Local energies of the spin-½ XX bond-alternating chain with a field along x

Each cell n ∈ ℤ has spins aₙ and bₙ of length ½ (ħ = 1), and

H = Σₙ [aˣₙbˣₙ + aʸₙbʸₙ + 0.5 (bˣₙaˣₙ₊₁ + bʸₙaʸₙ₊₁) − 0.25 (aˣₙ + bˣₙ)].

Bound the ground-state energy per cell, e, by Barta's inequality with Jastrow functions.

Bounds are rounded outwards (lower ones down, upper ones up), but a fraction's decimal after ≈ is rounded to the nearest. Gaps come from the printed bounds.

No pattern of turns by π about z, repeating every one or two cells, makes all off-diagonal elements negative. So replace each by minus its size, which gives an energy e′ ≤ e. The gaps below include e − e′. The ground state is then nonnegative, so for any ψ > 0, e′ is an average of the local energy Hψ/ψ per cell over configurations, and at least its minimum. A pattern lists the sites in the order a₁, b₁, a₂, … and repeats.

For ψ = 1 the local energy is −0.25 on ↑↑, −1 on ↑↓, −0.625 on ↑↑↑↓, −0.5 on ↑↑↓↓, −0.75 on ↑↓↓↑ and −5/6 on ↑↓↑↓↓↑, and a search of all patterns finds nothing lower than −1.

For ψ = Πₙ u^(2 aᶻₙbᶻₙ) v^(2 bᶻₙaᶻₙ₊₁), lowering aᶻₙ and raising bᶻₙ multiplies ψ by v^(−2bᶻₙ₋₁ + 2aᶻₙ₊₁); lowering bᶻₙ and raising aᶻₙ₊₁, by u^(−2aᶻₙ + 2bᶻₙ₊₁); lowering aᶻₙ, by u^(−2bᶻₙ) v^(−2bᶻₙ₋₁); lowering bᶻₙ, by u^(−2aᶻₙ) v^(−2aᶻₙ₊₁) (with the values before the move).

pattern | local energy | at u = 3/4, v = 15/16
↑↑ | −0.25u⁻¹v⁻¹ | −0.3556
↑↓ | −0.5v² − 0.25(uv + u²) | −0.7559
↑↑↑↓ | −0.375 − 0.0625(u⁻¹v⁻¹ + u⁻¹v + uv⁻¹ + uv) | −0.6360
↑↑↓↓ | −0.25(u⁻² + u⁻¹v) | −0.7569
↑↓↓↑ | −0.5v⁻² − 0.25uv⁻¹ | −0.7689
↑↓↑↓↓↑ | −1/3 − (1/6)(v⁻² + uv⁻¹) − (1/12)(uv + u²) | −0.7618

Each piece of the local energy depends on at most four consecutive spins, so a configuration is a path through overlapping words, and the lowest is a cycle. The table shows a few, including the lowest from a search of them all, the pattern ↑↓↓↑, so e ≥ −173/225 ≈ −0.7689.

A matrix-product state of bond dimension 32 gives e ≤ −0.5329. Each row below optimizes one factor for every product of z components of its type and of even degree. Distances count places in the order above. The factors printed above were simplified, so a row of the same type can do better. A gap is the distance to −0.5329 as a fraction of |e| ≈ 0.5329.

products | factors | e ≥ | gap | some lowest patterns | time
pairs, distance ≤ 1 | 2 | −0.761 | 43% | ↑↓, ↓↑, ↑↑↓↓ | 0.01 s
pairs, distance ≤ 2 | 4 | −0.737 | 38% | ↑↓, ↓↑, ↑↑↓↓ | 0.01 s
pairs, distance ≤ 3 | 6 | −0.721 | 35% | ↑↓, ↓↑, ↑↑↓↓ | 0.01 s
pairs, distance ≤ 4 | 8 | −0.716 | 34% | ↑↓, ↓↑, ↑↑↓↓ | 0.02 s
pairs, distance ≤ 5 | 10 | −0.714 | 34% | ↑↓, ↓↑, ↑↑↓↓ | 0.07 s
pairs, distance ≤ 6 | 12 | −0.713 | 34% | ↑↑, ↑↓, ↓↑ | 0.3 s
degree ≤ 4, distance ≤ 3 | 8 | −0.712 | 34% | ↑↓, ↓↑, ↑↑↓↓↑↓ | 0.02 s
degree ≤ 4, distance ≤ 4 | 16 | −0.705 | 32% | ↑↓, ↓↑, ↑↑↓↓↑↓ | 0.06 s

So local energies and that state give −0.705 ≤ e ≤ −0.5329. The lower bound comes from the optimized factors of the row “degree ≤ 4, distance ≤ 4”, by a separate certificate that is not printed. For comparison, locally translation-invariant density matrices on seven spins give e ≥ −0.5353 (0.3 s), a gap of 0.0024, which is 72 times narrower than the 0.1721 of local energies. Altogether, with those density matrices, −0.5353 ≤ e ≤ −0.5329.